Width of the first band of the optical superlattice 8 cos 6x + 8 cos 10x

An atom on the infinite line has H = −d²/dx² + V with V = 8 cos 6x + 8 cos 10x, of period π, in recoil units. Bound the width of band 1, counting the lowest as 1.

Bounds are rounded outwards (lower ones down, upper ones up). Percentages, and bounds on the width for this V, come from the printed numbers.

V is even, so by Floquet theory gap n lies between the levels aₙ and bₙ that grow out of cos nx and sin nx. Band 1 runs from a₀ to min(a₁, b₁), and bounding all three as below shows that these are a₀ and b₁. Adding the amplitudes gives V ≥ v = −16.

a₀ is the lowest level among 1, cos 2x, cos 4x, …, where
V × 1 = 8 cos 6x + 8 cos 10x
V cos 2x = 4 cos 4x + 8 cos 8x + 4 cos 12x
V cos 4x = 4 cos 2x + 4 cos 6x + 4 cos 10x + 4 cos 14x
V cos 6x = 4 + 4 cos 4x + 4 cos 12x + 4 cos 16x
V cos 8x = 8 cos 2x + 4 cos 14x + 4 cos 18x
Twice the mean of f(H − E)g, for f and g up to cos 8x, is the matrix

  [−2E, 0, 0, 8, 0]
  [0, 4 − E, 4, 0, 8]
  [0, 4, 16 − E, 4, 0]
  [8, 0, 4, 36 − E, 0]
  [0, 8, 0, 0, 64 − E]

At E = −0.89 its pivots in Gaussian elimination (exact in sign) are 1.78, 4.89, 13.6, −0.240 and 64.1. As one is negative, min–max gives a₀ < −0.89. On the omitted waves H − E ≥ q² + v − E, where q ≥ 10 is the wave number. So the Schur complement is at least the matrix minus Σ uuᵀ/(q² + v − E), with u each wave's column of couplings. For the lower bound take E = −1.31:

omitted | u | denominator
cos 10x | (8, 0, 4, 0, 0) | 100 − 16 + 1.31 = 85.31
cos 12x | (0, 4, 0, 4, 0) | 144 − 16 + 1.31 = 129.31
cos 14x | (0, 0, 4, 0, 4) | 196 − 16 + 1.31 = 181.31
cos 16x | (0, 0, 0, 4, 0) | 256 − 16 + 1.31 = 241.31
cos 18x | (0, 0, 0, 0, 4) | 324 − 16 + 1.31 = 309.31

The entries that change are
(1, 1): 2.62 − 64/85.31 ≈ 1.869795
(1, 3): 0 − 32/85.31 ≈ −0.375103
(2, 2): 5.31 − 16/129.31 ≈ 5.186266
(2, 4): 0 − 16/129.31 ≈ −0.123734
(3, 3): 17.31 − 16/85.31 − 16/181.31 ≈ 17.034202
(3, 5): 0 − 16/181.31 ≈ −0.088247
(4, 4): 37.31 − 16/129.31 − 16/241.31 ≈ 37.119962
(5, 5): 65.31 − 16/181.31 − 16/309.31 ≈ 65.170025

The pivots become 1.87, 5.19, 13.9, 0.547 and 36.0. As none is negative, a₀ ≥ −1.31.

b₁ is the lowest level among sin x, sin 3x, sin 5x, …, where
V sin x = −4 sin 5x + 4 sin 7x − 4 sin 9x + 4 sin 11x
V sin 3x = −4 sin 3x − 4 sin 7x + 4 sin 9x + 4 sin 13x
V sin 5x = −4 sin x − 4 sin 5x + 4 sin 11x + 4 sin 15x
V sin 7x = 4 sin x − 4 sin 3x + 4 sin 13x + 4 sin 17x
V sin 9x = −4 sin x + 4 sin 3x + 4 sin 15x + 4 sin 19x
Up to sin 9x the matrix is

  [1 − E, 0, −4, 4, −4]
  [0, 5 − E, 0, −4, 4]
  [−4, 0, 21 − E, 0, 0]
  [4, −4, 0, 49 − E, 0]
  [−4, 4, 0, 0, 81 − E]

At E = −0.32 its pivots are 1.32, 5.32, 9.20, 18.2 and −2.87. As one is negative, b₁ < −0.32. For the lower bound take E = −0.54:

omitted | u | denominator
sin 11x | (4, 0, 4, 0, 0) | 121 − 16 + 0.54 = 105.54
sin 13x | (0, 4, 0, 4, 0) | 169 − 16 + 0.54 = 153.54
sin 15x | (0, 0, 4, 0, 4) | 225 − 16 + 0.54 = 209.54
sin 17x | (0, 0, 0, 4, 0) | 289 − 16 + 0.54 = 273.54
sin 19x | (0, 0, 0, 0, 4) | 361 − 16 + 0.54 = 345.54

The entries that change are
(1, 1): 1.54 − 16/105.54 ≈ 1.3884
(1, 3): −4 − 16/105.54 ≈ −4.1516
(2, 2): 5.54 − 16/153.54 ≈ 5.4358
(2, 4): −4 − 16/153.54 ≈ −4.1042
(3, 3): 21.54 − 16/105.54 − 16/209.54 ≈ 21.3120
(3, 5): 0 − 16/209.54 ≈ −0.0764
(4, 4): 49.54 − 16/153.54 − 16/273.54 ≈ 49.3773
(5, 5): 81.54 − 16/209.54 − 16/345.54 ≈ 81.4173

The pivots become 1.39, 5.44, 8.90, 18.7 and 0.119. As none is negative, b₁ ≥ −0.54.

So 0.35 ≤ b₁ − a₀ ≤ 0.99. With other numbers of waves in each sector:

waves | a₀ | b₁ | uncertainty/width | time
1 | [−13, 1] | [−7.1, 1.1] | 3060% | 2 ms
2 | [−2.9, 0.1] | [−1.5, 1.1] | 772% | 2 ms
3 | [−2.0, 0.1] | [−0.8, 0.3] | 441% | 2 ms
4 | [−1.31, −0.89] | [−0.60, −0.10] | 127% | 2 ms
5 | [−1.31, −0.89] | [−0.54, −0.32] | 88% | 2 ms
6 | [−1.2391, −1.2293] | [−0.5134, −0.5040] | 2.6% | 2 ms
7 | [−1.2384, −1.2346] | [−0.5131, −0.5074] | 1.3% | 2 ms
8 | [−1.2384, −1.2350] | [−0.5128, −0.5115] | 0.65% | 2 ms
9 | [−1.23812, −1.23795] | [−0.51270, −0.51247] | 0.055% | 2 ms
10 | [−1.23812, −1.23796] | [−0.512687, −0.512616] | 0.032% | 2 ms
11 | [−1.2381101, −1.2381064] | [−0.5126843, −0.5126822] | 0.00080% | 2 ms

The width therefore lies in [0.7254221, 0.7254279], about 73% of the free value 1 − 0. Against b₁ ≈ −0.5127, the upper bound from five waves, −0.3277, is 0.1850 too high and the lower one, −0.5397, is 0.0270 too low. Using the smallest denominator throughout would leave it 0.0342 too low. Aronszajn's projection of V − v on the same waves leaves it 0.0187 too low.

A band's Wannier function is centred on x = 0 if its two edges have the same parity, and on π/2 otherwise (Kohn, Zak). Certified with up to 24 waves, and rounded outwards:

band | bottom | top | centre
1 | a₀ ≥ −1.24 | b₁ ≤ −0.51 | π/2
2 | a₁ ≥ −0.20 | a₂ ≤ 1.70 | 0
3 | b₂ ≥ 2.61 | b₃ ≤ 4.39 | 0

Changing one amplitude:

amplitude of cos 10x | width of band 1
−8 | [0.757, 0.758]
0 | [0.899, 0.900]
4 | [0.819, 0.820]
8 | [0.725, 0.726]
16 | [0.513, 0.514]
24 | [0.311, 0.312]